CH₂⁷⁺ as an obtuse triangle, lowest π state: a lower bound from the local energy, built term by term

An electron moves around these fixed nuclei, with positions (x, y, z) in bohr:
  1: charge 6 at (−0.01, 0, 0)
  2: charge 1 at (0.75, 1.63, 0)
  3: charge 1 at (0.94, −2.04, 0)
E is the lowest level that is odd in z. In atomic units, without the constant repulsion between the nuclei, H = −∇²/2 + V, where V is the sum over the nuclei of −(charge)/(distance from the nucleus). The lowest such state is χ = z times a positive function, as it has no nodes beyond those that its symmetry forces. Since ∇²χ = 0, ∇²(χf) = χΔf, where Δf = ∇²f + 2∇χ·∇f/χ.
A variational calculation with many Gaussians gives E ≈ −5.460 (computed). The task is to prove a lower bound without a basis set.

Terms that are alike share a coefficient, and are written as sums:
  Σ is over all the nuclei
  Σ_A is over nucleus 1
  Σ_B is over nucleus 2
  Σ_C is over nucleus 3
  Σ_K is over the pair (1, 2), 1.8 apart
  Σ_L is over the pair (1, 3), 2.3 apart
  Σ_M is over the pair (2, 3), 3.7 apart
Inside a sum, a is the electron's distance from the first nucleus and b from the second. So |∇a| = 1 and Δa = 4/a, and c = ∇a·∇b is the cosine of the angle between the directions to the two nuclei. Also r² = x² + y² + z².

The local energy of φ = χ exp(−S) is
  W = Hφ/φ = V + ΔS/2 − |∇S|²/2.
For any state ψ of this symmetry, integration by parts gives ⟨ψ|H − W|ψ⟩ = ∫|∇ψ − ψ∇φ/φ|²/2 ≥ 0, so E ≥ inf W (Barta's inequality). Here S must be finite inside the region. It may have cusps, but no kink across a surface, which would add a delta function to W. W is concave in the coefficients of S, so optimizing them is a convex problem with one constraint for each configuration, and only a few constraints are active. Adding a multiple of f to S changes W at the rate Δf/2 − ∇S·∇f. It can raise the best bound by at most its coefficient times the sum of these rates, weighted by the active constraints' Lagrange multipliers. Limits are for ε → 0⁺. Where W diverges, the constraint is that its leading coefficient is not negative, and the rates are those of that coefficient. The rates use the printed coefficients. Multipliers and optimized values are only computed. The multipliers add up to 1, apart from those where W diverges, and negligible ones are left out. “Proved” means that W ≥ the bound was verified for all configurations by interval arithmetic on boxes, with 1/r as a coordinate far away, and with each pole bounded through its coefficient. Proved bounds are rounded down, and the gaps and their percentages come from the bounds and E as printed.

Start with S = α Σ_A(a) + β Σ_B(a) + γ Σ_C(a), a product of orbitals on all the nuclei. W's poles at the nuclei must not be negative, so α ≥ 3, β ≥ 1/2 and γ ≥ 1/2. But far away all the ∇a are parallel, so |∇S|² tends to at least 16, and the best bound is only −8. S needs each cusp only near its own nucleus.

Each new term comes from a scan of simple ones, with additive constants sized from the variational calculation. Every candidate in turn is added, with all the coefficients roughly optimized, and one is picked by how close its bound comes to the computed E, with a penalty for a long formula. The other candidates shown are sampled afterwards, favouring those that gain, but leaving out any that beat it or nearly tie. Pairs of the candidates shown are tried too, though some may be skipped. A pair is kept only if it looks clearly better than those tried that include the term picked and have no tiny coefficient. The search also tries dropping a term that it added earlier. These tries are reported only when they are adopted.

Round 1. About 290 candidates are tried for a term δf, including these:
  f = Σ_L(ln(a² + b²)), Δf = Σ_L(20/(a² + b²) − 4a²/(a² + b²)² − 4b²/(a² + b²)² − 8abc/(a² + b²)²).
  f = Σ_M(ln(2 + (a − b)²)), Δf = Σ_M(8(a − b)/(a(2 + (a − b)²)) − 8(a − b)/(b(2 + (a − b)²)) + 4(1 − c)/(2 + (a − b)²) + 8(a − b)²(c − 1)/(2 + (a − b)²)²).
  f = Σ_M((a − b)³), Δf = Σ_M(−12a²/b + 48a + 12b²/a − 48b − 12ac + 12bc).
  f = Σ_M(1/(2 + ab)), Δf = Σ_M(−4a/(b(2 + ab)²) − 4b/(a(2 + ab)²) − 2c/(2 + ab)² + 2a²/(2 + ab)³ + 2b²/(2 + ab)³ + 4abc/(2 + ab)³).
  f = ln(Σ(exp(−2.5a))), for which, with m for the sum, ∇m = Σ((−2.5 exp(−2.5a))∇a), Δm = Σ((6.25 − 10/a) exp(−2.5a)) and Δf = Δm/m − |∇m|²/m².
With all the coefficients optimized again:
  f | best δ | bound
  Σ_L(ln(a² + b²)) | no gain (meaning under about 1% of what is left to gain)
  Σ_M(ln(2 + (a − b)²)) | −0.47 | −6.60
  Σ_M((a − b)³) | no gain
  Σ_M(1/(2 + ab)) | −3.7 | −6.54
  ln(Σ(exp(−2.5a))) | −0.18 | −5.53
Keep ln(Σ(exp(−2.5a))), so that S = α Σ_A(a) + β Σ_B(a) + γ Σ_C(a) + δ ln(Σ(exp(−2.5a))).
With δ = −0.18, γ = 0.055, β = 0.073 and α = 2.563, E ≥ −5.528 is proved, which leaves a gap of 0.068 to the computed E.
At the optimum, the active constraints are:
  (1) (1.14, −0.11, 0), 1.2 from nucleus 1: multiplier 0.52
  (2) (−0.4, 0, 0), 0.39 from nucleus 1: multiplier 0.34
  (3) (−0.46, 0.6, 0), 0.75 from nucleus 1: multiplier 0.14
  (4) (0.94 + ε, −2.04, 0), on nucleus 3: εW → 2γ − 4.98δ − 1 (to three digits), multiplier 0.026

Round 2. About 290 candidates are tried for a term ηf, including these:
  f = ln(0.7 Σ_A(exp(−3a)) + Σ_B(exp(−3a)) + Σ_C(exp(−3a))).
  f = ln(Σ(1/(0.2 + a²))), for which, with m for the sum, ∇m = Σ((−2a/(0.2 + a²)²)∇a), Δm = Σ(8a²/(0.2 + a²)³ − 10/(0.2 + a²)²) and Δf = Δm/m − |∇m|²/m².
  f = z²/(0.2 + r²), Δf = 6/(0.2 + r²) − 18z²/(0.2 + r²)² + 8r²z²/(0.2 + r²)³.
  f = z²/√(0.2 + r²), Δf = −9z²/((0.2 + r²)√(0.2 + r²)) + 3r²z²/((0.2 + r²)²√(0.2 + r²)) + 6/√(0.2 + r²).
  f = Σ_M(1/(a + b)), Δf = Σ_M(−4/(a(a + b)²) − 4/(b(a + b)²) + 4(1 + c)/(a + b)³).
  f = ln(Σ_A(exp(−4a)) + Σ_B(exp(−4a)) + 5 Σ_C(exp(−4a))).
  f = Σ_K(1/(0.5 + ab)), Δf = Σ_K(−4a/(b(0.5 + ab)²) − 4b/(a(0.5 + ab)²) − 2c/(0.5 + ab)² + 2a²/(0.5 + ab)³ + 2b²/(0.5 + ab)³ + 4abc/(0.5 + ab)³).
The rates are left out, because not all their weighted sums are reliable.
With all the coefficients optimized again:
  f | best η | bound
  ln(0.7 Σ_A(exp(−3a)) + Σ_B(exp(−3a)) + Σ_C(exp(−3a))) | 0.33 | −5.507
  ln(Σ(1/(0.2 + a²))) | −0.0030 | −5.527
  z²/(0.2 + r²) | 0.0040 | −5.513
  z²/√(0.2 + r²) | 0.0054 | −5.515
  Σ_M(1/(a + b)) | −0.27 | −5.526
  ln(Σ_A(exp(−4a)) + Σ_B(exp(−4a)) + 5 Σ_C(exp(−4a))) | 0.033 | −5.519
  Σ_K(1/(0.5 + ab)) | no gain
Keep ln(0.7 Σ_A(exp(−3a)) + Σ_B(exp(−3a)) + Σ_C(exp(−3a))), so that S = α Σ_A(a) + β Σ_B(a) + γ Σ_C(a) + δ ln(Σ(exp(−2.5a))) + η ln(0.7 Σ_A(exp(−3a)) + Σ_B(exp(−3a)) + Σ_C(exp(−3a))).
With η = 0.3, δ = −0.546, γ = 0.041, β = 0.06 and α = 2.563, E ≥ −5.509 is proved, which leaves a gap of 0.049.
At the optimum, the active constraints are:
  (1) (0.43, −0.12, 0.67), 0.81 from nucleus 1: multiplier 0.6
  (2) (−0.5, 0.18, 0), 0.52 from nucleus 1: multiplier 0.4
  (3) (0.94 + ε, −2.04, 0), on nucleus 3: εW → 2γ − 4.98δ − 5.99η − 1 (to three digits), multiplier 0.046

Round 3. About 280 candidates are tried for a term ζf, including these:
  f = Σ_M((a − b)³).
  f = ln(0.03 Σ_A(exp(−3a)) + Σ_B(exp(−3a)) + Σ_C(exp(−3a))).
  f = Σ_K(ln(a + b)), Δf = Σ_K(4/(a(a + b)) + 4/(b(a + b)) − 2(1 + c)/(a + b)²).
  f = Σ_L(ln(a + b)), Δf = Σ_L(4/(a(a + b)) + 4/(b(a + b)) − 2(1 + c)/(a + b)²).
  f = Σ_K(1/(a² + b²)), Δf = Σ_K(−20/(a² + b²)² + 8a²/(a² + b²)³ + 8b²/(a² + b²)³ + 16abc/(a² + b²)³).
  f = Σ_K(1/(2 + ab)), Δf = Σ_K(−4a/(b(2 + ab)²) − 4b/(a(2 + ab)²) − 2c/(2 + ab)² + 2a²/(2 + ab)³ + 2b²/(2 + ab)³ + 4abc/(2 + ab)³).
  f = y²/(2 + r²), Δf = 2/(2 + r²) − 18y²/(2 + r²)² + 8r²y²/(2 + r²)³.
With all the coefficients optimized again:
  f | rates at (1), (2), (3) | weighted sum | best ζ | bound
  Σ_M((a − b)³) | −2.1, −3.1, −81 | −6.2 | no gain
  ln(0.03 Σ_A(exp(−3a)) + Σ_B(exp(−3a)) + Σ_C(exp(−3a))) | 3.0, 0.19, −6.0 | 1.6 | 0.0093 | −5.497
  Σ_K(ln(a + b)) | −0.38, 0.053, 0 | −0.21 | −0.063 | −5.498
  Σ_L(ln(a + b)) | 0.031, −0.46, 0.89 | −0.12 | −0.067 | −5.501
  Σ_K(1/(a² + b²)) | 0.21, 0.14, 0 | 0.18 | 0.041 | −5.502
  Σ_K(1/(2 + ab)) | 0.17, −0.025, 0 | 0.092 | 0.062 | −5.504
  y²/(2 + r²) | 0.33, 0.25, 0 | 0.30 | 0.0084 | −5.506
Keep ln(0.03 Σ_A(exp(−3a)) + Σ_B(exp(−3a)) + Σ_C(exp(−3a))), so that S = α Σ_A(a) + β Σ_B(a) + γ Σ_C(a) + δ ln(Σ(exp(−2.5a))) + η ln(0.7 Σ_A(exp(−3a)) + Σ_B(exp(−3a)) + Σ_C(exp(−3a))) + ζ ln(0.03 Σ_A(exp(−3a)) + Σ_B(exp(−3a)) + Σ_C(exp(−3a))).
With ζ = 0.009, η = 0.33, δ = −0.594, γ = 0.042, β = 0.06 and α = 2.555, E ≥ −5.498 is proved, which leaves a gap of 0.038.
At the optimum, the active constraints are:
  (1) (0.6, 0, 0.6), 0.86 from nucleus 1: multiplier 0.39
  (2) (−0.45, −0.08, 0), 0.45 from nucleus 1: multiplier 0.31
  (3) (−0.44, 0.51, 0), 0.67 from nucleus 1: multiplier 0.13
  (4) (1.3, 0.36, 0), 1.4 from nuclei 1 and 2: multiplier 0.11
  (5) (−0.2, −0.7, 0), 0.73 from nucleus 1: multiplier 0.06
  (6) (0.94 + ε, −2.04, 0), on nucleus 3: εW → 2γ − 4.98δ − 5.99η − 6ζ − 1 (to three digits), multiplier 0.0067

Round 4. About 270 candidates are tried for a term κf, including these:
  f = y²/(2 + r²).
  f = z²/(0.2 + r²).
  f = x/(0.5 + r²), Δf = 8r²x/(0.5 + r²)³ − 14x/(0.5 + r²)².
One more from the sample is left out, because its weighted sum of rates is unreliable.
With all the coefficients optimized again:
  f | rates at (1), (2), (3), (4), (5), (6) | weighted sum | best κ | bound
  y²/(2 + r²) | 0.37, 0.40, −0.71, 0.14, −1.5, 0 | 0.10 | no gain
  z²/(0.2 + r²) | 0.14, 7.3, 4.6, 1.5, 4.1, 0 | 3.3 | 0.0019 | −5.493
  x/(0.5 + r²) | −1.5, 7.0, 2.6, −0.25, 0.93, 0 | 2.0 | 0.0082 | −5.486
Keep x/(0.5 + r²), so that S = α Σ_A(a) + β Σ_B(a) + γ Σ_C(a) + δ ln(Σ(exp(−2.5a))) + η ln(0.7 Σ_A(exp(−3a)) + Σ_B(exp(−3a)) + Σ_C(exp(−3a))) + ζ ln(0.03 Σ_A(exp(−3a)) + Σ_B(exp(−3a)) + Σ_C(exp(−3a))) + κx/(0.5 + r²).
With κ = 0.008, ζ = 0.01, η = 0.34, δ = −0.602, γ = 0.053, β = 0.073 and α = 2.555, E ≥ −5.487 is proved, which leaves a gap of 0.027.
At the optimum, the active constraints are:
  (1) (0.24, 0.1, 0.74), 0.79 from nucleus 1: multiplier 0.61
  (2) (−0.4, −0.7, 0), 0.80 from nucleus 1: multiplier 0.19
  (3) (−0.6, 0.5, 0), 0.77 from nucleus 1: multiplier 0.12
  (4) (1.4, 0.4, 0), 1.4 from nucleus 2: multiplier 0.08
  (5) (ε − 0.01, 0, 0), on nucleus 1: εW → 2α − 4.93δ − 5.95η − 5.04ζ − 6 (to three digits), multiplier 0.29
  (6) (0.94 + ε, −2.04, 0), on nucleus 3: εW → 2γ − 4.98δ − 5.99η − 6ζ − 1 (to three digits), multiplier 0.018

Round 5. About 270 candidates are tried for a term νf, including these:
  f = Σ_L(ln(a² + b²)).
  f = Σ_B(a²/(2 + a)), Δf = Σ_B(10/(2 + a) − 8a/(2 + a)² + 2a²/(2 + a)³).
  f = y/(2 + r²), Δf = 8r²y/(2 + r²)³ − 14y/(2 + r²)².
  f = ln(Σ_A(exp(−3a)) + 30 Σ_B(exp(−3a)) + Σ_C(exp(−3a))).
  f = ln(Σ(exp(−6a))), for which, with m for the sum, ∇m = Σ((−6 exp(−6a))∇a), Δm = Σ((36 − 24/a) exp(−6a)) and Δf = Δm/m − |∇m|²/m².
  f = 1/(0.5 + r²), Δf = 8r²/(0.5 + r²)³ − 10/(0.5 + r²)².
With all the coefficients optimized again:
  f | rates at (1), (2), (3), (4), (5), (6) | weighted sum | best ν | bound
  Σ_L(ln(a² + b²)) | −0.25, 1.5, −1.6, −0.88, 0, 0 | −0.13 | −0.0060 | −5.4855
  Σ_B(a²/(2 + a)) | 0.431, −1.79, 0.463, 0.562, 0, 0 | 0.023 | 0.017 | −5.4858
  y/(2 + r²) | −0.15, 1.1, −0.83, −0.080, 0, 0 | 0.012 | no gain
  ln(Σ_A(exp(−3a)) + 30 Σ_B(exp(−3a)) + Σ_C(exp(−3a))) | 1.4, 2.4, 1.3, −1.7, −5.3, −6.0 | −0.32 | −0.0040 | −5.4856
  ln(Σ(exp(−6a))) | 2.9, 3.3, 2.8, 7.9, −12, −12 | −0.33 | no gain
  1/(0.5 + r²) | 1.5, 1.6, 1.6, 0.99, 0, 0 | 1.5 | 0.0070 | −5.4817
Keep 1/(0.5 + r²), so that S = α Σ_A(a) + β Σ_B(a) + γ Σ_C(a) + δ ln(Σ(exp(−2.5a))) + η ln(0.7 Σ_A(exp(−3a)) + Σ_B(exp(−3a)) + Σ_C(exp(−3a))) + ζ ln(0.03 Σ_A(exp(−3a)) + Σ_B(exp(−3a)) + Σ_C(exp(−3a))) + κx/(0.5 + r²) + ν/(0.5 + r²).
With ν = 0.007, κ = 0.011, ζ = 0.01, η = 0.31, δ = −0.565, γ = 0.056, β = 0.077 and α = 2.565, E ≥ −5.483 is proved, which leaves a gap of 0.023.

So far, S = 2.565 Σ_A(a) + 0.077 Σ_B(a) + 0.056 Σ_C(a) − 0.565 ln(Σ(exp(−2.5a))) + 0.31 ln(0.7 Σ_A(exp(−3a)) + Σ_B(exp(−3a)) + Σ_C(exp(−3a))) + 0.01 ln(0.03 Σ_A(exp(−3a)) + Σ_B(exp(−3a)) + Σ_C(exp(−3a))) + 0.011x/(0.5 + r²) + 0.007/(0.5 + r²)
gives E ≥ −5.483. The gap is 0.42% of the binding energy, −E.

The search went further. Those steps are left out, as each gained little or was not proved, but they did lead to a better bound. The best one proved is E ≥ −5.4793, which leaves a gap of 0.019, and comes from
  S = 2.5565 Σ_A(a) + 0.0769 Σ_B(a) + 0.056 Σ_C(a) − 0.659 ln(Σ(exp(−2.5a))) + 0.4 ln(0.7 Σ_A(exp(−3a)) + Σ_B(exp(−3a)) + Σ_C(exp(−3a))) + 0.01 ln(0.03 Σ_A(exp(−3a)) + Σ_B(exp(−3a)) + Σ_C(exp(−3a))) + 0.011x/(0.5 + r²) + 0.005/(0.5 + r²) − 0.007 ln(0.2 Σ_A(exp(−6a)) + Σ_B(exp(−6a)) + Σ_C(exp(−6a))).